Relaxation rate of a birth–death process with self-repressed production

A count n = 0, 1, 2, … rises by one at rate b(n) = 40/(n + 1) (self-repressed production) and falls by one at rate d(n) = 0.25n + 0.1n(n − 1)(n − 2) (decay + three-body loss). Bound the generator's gap Δ, with no cut-off on n.

Bounds are rounded outwards (lower ones down, upper ones up), and the constant B in Hardy's inequality is rounded up. Percentages come from the printed bounds.

For any observable f, the differences f(n+1) − f(n) decay under a tridiagonal matrix whose row n is −d(n), a(n) = b(n) + d(n+1), −b(n+1). Constants drop out, so its lowest level is Δ. A positive trial vector with successive ratios v(n) gives Chen's Barta-type bound Δ ≥ inf κ(n), κ = a(n) − d(n)/v(n−1) − b(n+1)v(n).
With v = 1, κ = (6n⁴ + 12n³ − n² + 3n + 810)/[20(n + 1)(n + 2)], and runs 20.25, 83/12, 251/60, 4.05, 311/60, 605/84, …. Its least value is at n = 3, so Δ ≥ 81/20.

From π(n+1)/π(n) = b(n)/d(n+1), the equilibrium π runs 1.7×10⁻⁶, 0.00027, 0.011, 0.107, 0.314, 0.347, 0.171, 0.043, 0.0060, …, with median 5. Hardy's inequality gives Δ ≥ 1/(4B), where B is the largest product of a tail's probability and the resistance Σ1/(πb) between it and the median. From the unrounded π, the largest on each side are 0.432 × 0.398 for n ≤ 4 and 0.221 × 0.432 for n ≥ 6. So Δ ≥ 1/(4 × 0.172) ≥ 1.45.

To force κ ≥ x, take p(n) = b(n+1)v(n) from the pivots p(n) = a(n) − x − b(n)d(n)/p(n−1):
n | b | d | a | p at x = 5.8, rounded down | at 6, up
0 | 40 | 0 | 40.25 | 34.4 | 34.3
1 | 20 | 0.25 | 20.5 | 14.5 | 14.4
2 | 40/3 | 0.5 | 881/60 | 8.42 | 8.23
3 | 10 | 1.35 | 13.4 | 5.99 | 5.76
4 | 8 | 3.4 | 15.25 | 4.9 | 4.53
5 | 20/3 | 7.25 | 121/6 | 4.5 | 3.5
6 | 40/7 | 13.5 | 797/28 | 5.52 | 0.424
7 | 5 | 22.75 | 40.6 | – | −233
As p(6) ≥ b(7), continue with v = 1. Then κ(7 + j) − 5.8 ≥ (6j⁴ + 180j³ + 1899j² + 8013j + 10952)/[20(j + 8)(j + 9)] ≥ 0, so Δ ≥ 5.8. The pivot −233 shows that a finite block has a level at or below 6, so Δ ≤ 6.

The same two tests, with x optimized:
pivots kept | tail v | Δ ≥ | Δ ≤ | width over the best upper bound | seconds
1 | 1 | 4.04 | 40.3 | 615% | 0.07
3 | 1 | 4.04 | 13.7 | 164% | 0.1
4 | 1 | 4.07 | 10.1 | 102% | 0.08
6 | 1 | 5.52 | 6.48 | 16% | 0.08
7 | 1 | 5.832 | 6.01 | 3.0% | 0.09
9 | 1 | 5.89225 | 5.89345 | 0.020% | 0.08
10 | 1 | 5.89255 | 5.89261 | 0.0010% | 0.07

So 5.89255 ≤ Δ ≤ 5.89261, a width of 0.0010% of the upper bound. Hardy reaches 25% of that bound, and v = 1 reaches 69%. The test function n has ⟨b⟩/Var n ≈ 7.27/1.17, about 1.05 times that bound (uncertified).